Bazley's bounds for two particles on a 3-sphere, with Rydberg-dressed repulsion

Two spin-½ fermions on the surface of a 3-sphere in ℝ⁴ have H = −½(∇₁² + ∇₂²) + V, with V = 5/(1 + r⁶) along the chord r, for unit radius. E is the lowest level of symmetry ¹P°, whose states are functions of r times z₁ + z₂.

Bounds are rounded outwards (lower ones down, upper ones up). Gaps come from the printed numbers.

Write the state as f(r) times the free state with orbital momenta 0 and 1. On f, H = 3/2 + K + V, and means ⟨…⟩ have the weight r²(4 − r²)^(3/2) on [0, 2]. Here Krᵏ = ¼k(k + 6) rᵏ − k(k + 1) rᵏ⁻², so Kr² = −6 + 4r². ⟨Krᵏ⟩ = 0 gives ⟨r²⟩ = 3/2, ⟨r⁴⟩ = 3, ⟨r⁶⟩ = 7, ⟨r⁸⟩ = 18 and ⟨r¹⁰⟩ = 99/2.

K has eigenfunctions f₀ = 1 and f₁ = 1 − (2/3)r², at 0 and 4, and ⟨f₁²⟩ = ⟨1 − (4/3)r² + (4/9)r⁴⟩ = 1 − 2 + 4/3 = 1/3. If P projects on the first n, Schwarz's inequality gives Bazley's V ≥ P(PV⁻¹P)⁻¹P. K plus this smaller operator is an n × n matrix with all other levels untouched, so its levels are lower bounds. V⁻¹ = (1 + r⁶)/5 needs
⟨f₀|1 + r⁶|f₀⟩ = ⟨1 + r⁶⟩ = 1 + 7 = 8
⟨f₀|1 + r⁶|f₁⟩ = ⟨1 − (2/3)r² + r⁶ − (2/3)r⁸⟩ = 1 − 1 + 7 − 12 = −5
⟨f₁|1 + r⁶|f₁⟩ = ⟨1 − (4/3)r² + (4/9)r⁴ + r⁶ − (4/3)r⁸ + (4/9)r¹⁰⟩ = 16/3.
Normalized, V⁻¹ ≈ [[1.600, −1.732], [−1.732, 3.200]], which is inverted before rounding.
n = 1 gives the level 5/8 ≈ 0.625 < 4, so E − 3/2 ≥ 0.625.
For n = 2, inverting and adding K gives [[1.5094, 0.8170], [0.8170, 4.7547]], with lowest eigenvalue 3.13205 − √(1.62265² + 0.8170²) ≈ 1.315 < 10, so E − 3/2 ≥ 1.315.

Rayleigh–Ritz in the same functions gives upper bounds. Here are the bounds on E − 3/2, with gaps relative to V's shift of this level, about 1.43.
n | lower | upper | gap
1 | 0.625 | 1.924 | 91%
2 | 1.315 | 1.431 | 8.1%
4 | 1.410 | 1.427 | 1.2%
8 | 1.42530 | 1.42551 | 0.015%
16 | 1.425501032 | 1.425501057 | 1.7×10⁻⁶%
32 | 1.42550105640 | 1.42550105641 | 7.0×10⁻¹⁰%
Altogether 2.92550105640 ≤ E ≤ 2.92550105641.